An electron and a repulsive charge in a disc with a magnetic field: Temple and Lehmann bounds

In effective atomic units, H = ½(−i∇ + A)² + 1/r acts in the 2D continuum region r < 0.25, with ψ = 0 at r = 0.25. The vector potential A_φ = 32r describes a uniform field B = 64. States go as e^(imφ). Enclose E, the lowest level with m = 0. Levels are counted within that sector.

Bounds, including intermediate ones, are rounded outwards (lower ones down, upper ones up). Gaps and percentages come from the printed numbers.

If E < ρ ≤ E₂, the second level, then (H − E)(H − ρ) ≥ 0. That gives Temple's E ≥ ⟨H⟩ − variance/(ρ − ⟨H⟩) whenever ⟨H⟩ < ρ. Here ½(m/r + A_φ)² = 512r². Since 1/r + 512r² ≥ 15.1, and the second level without it is at least 243.7, E₂ ≥ 258.8. Rounding down, take ρ = 258.

Put r = 0.25x and write the radial function as f(x). On 0 < x < 1,
  Hf = [−8x f″ − 8f′ + (4 + 32x³)f]/x.
The measure is x dx, and f needs f(1) = 0. In two dimensions ⟨H²⟩ diverges without the cusp f′(0) = ½f(0), so that is imposed too. The first three basis functions are
  f₁ = 2 + x − 3x²,  Hf₁ = 100 − 12x + 64x² + 32x³ − 96x⁴
  f₂ = x² − x³,  Hf₂ = −32 + 76x − 4x² + 32x⁴ − 32x⁵
  f₃ = x³ − x⁴,  Hf₃ = −72x + 132x² − 4x³ + 32x⁵ − 32x⁶
i, j | ⟨fᵢ, fⱼ⟩ | ⟨fᵢ, Hfⱼ⟩ | ⟨Hfᵢ, Hfⱼ⟩
1, 1 | 53/60 | 6514/105 | 192804/35
1, 2 | 13/210 | 563/105 | 652984/693
2, 2 | 1/168 | 292/315 | 1094332/3465
1, 3 | 31/840 | 1124/315 | 3073988/3465
2, 3 | 1/252 | 5101/6930 | 4933688/15015
3, 3 | 1/360 | 2203/3465 | 374394/1001

Alone, f₁ has ⟨H⟩ = 26056/371 ≈ 70.232 and variance 1304. Subtracting 1304/187.8 ≈ 6.944 gives E ≥ 63.28.
The 2×2 secular equation ε² − 367.708ε + 20170.8 ≈ 0 has roots 67.101 and 300.61 (rounded up), so E ≤ 67.101. Lehmann's vector, which maximizes the Temple bound, is near
  f = 7f₁ − 16f₂ = 14 + 7x − 37x² + 16x³,
  Hf = 1212 − 1300x + 512x² + 224x³ − 1184x⁴ + 512x⁵,
with ⟨H⟩ = 2615896/38985 ≈ 67.10006 and variance 13.063. Subtracting 13.063/190.90 ≈ 0.06843 gives E ≥ 67.0316.
The 3×3 secular equation ε³ − 1092.505ε² + 273990.7ε − 1.376616e7 ≈ 0 has roots 67.088, 272.56 and 752.86 (rounded up), so E ≤ 67.088. Lehmann's vector is near
  f = f₁ − f₂ − f₃ = 2 + x − 4x² + x⁴,
  Hf = 132 − 16x − 64x² + 36x³ − 128x⁴ + 32x⁶,
with ⟨H⟩ = 59488/885 ≈ 67.21808 and variance 33.215. Subtracting 33.215/190.78 ≈ 0.17410 gives E ≥ 67.043.

More polynomials close the gap, which is given relative to Δ = E₂ − E ≈ 204:
functions | Ritz upper | Temple with Ritz's vector | Lehmann lower | gap/Δ | seconds
1 | 70.3 | 63.2 | 63.2 | 0.035 | 0.001
2 | 67.101 | 67.031 | 67.031 | 3.4e-4 | 0.003
3 | 67.088 | 66.997 | 67.046 | 2.1e-4 | 0.004
4 | 67.078968 | 67.078781 | 67.078871 | 4.8e-7 | 0.005
6 | 67.07896186 | 67.07896090 | 67.07896147 | 1.9e-9 | 0.007

The lower bound that each floor gives, with three functions (the last is min Hψ/ψ for a polynomial with one node):
floor | ρ | Lehmann
potential's minimum | 258.8 | 67.0473
local energy | 270 | 67.0612
At ρ = 258, raising the lower bound from 67.046 to 67.07896147 closes 78% of the 3-function gap.

The sector's lowest level of H + gr² is concave in g, with slope ⟨r²⟩. Local-energy bounds put it above 68.463 at g = 100, above 65.682 at g = −100 and below 67.079 at g = 0. The two chords give 0.01384 ≤ ⟨r²⟩ ≤ 0.01397.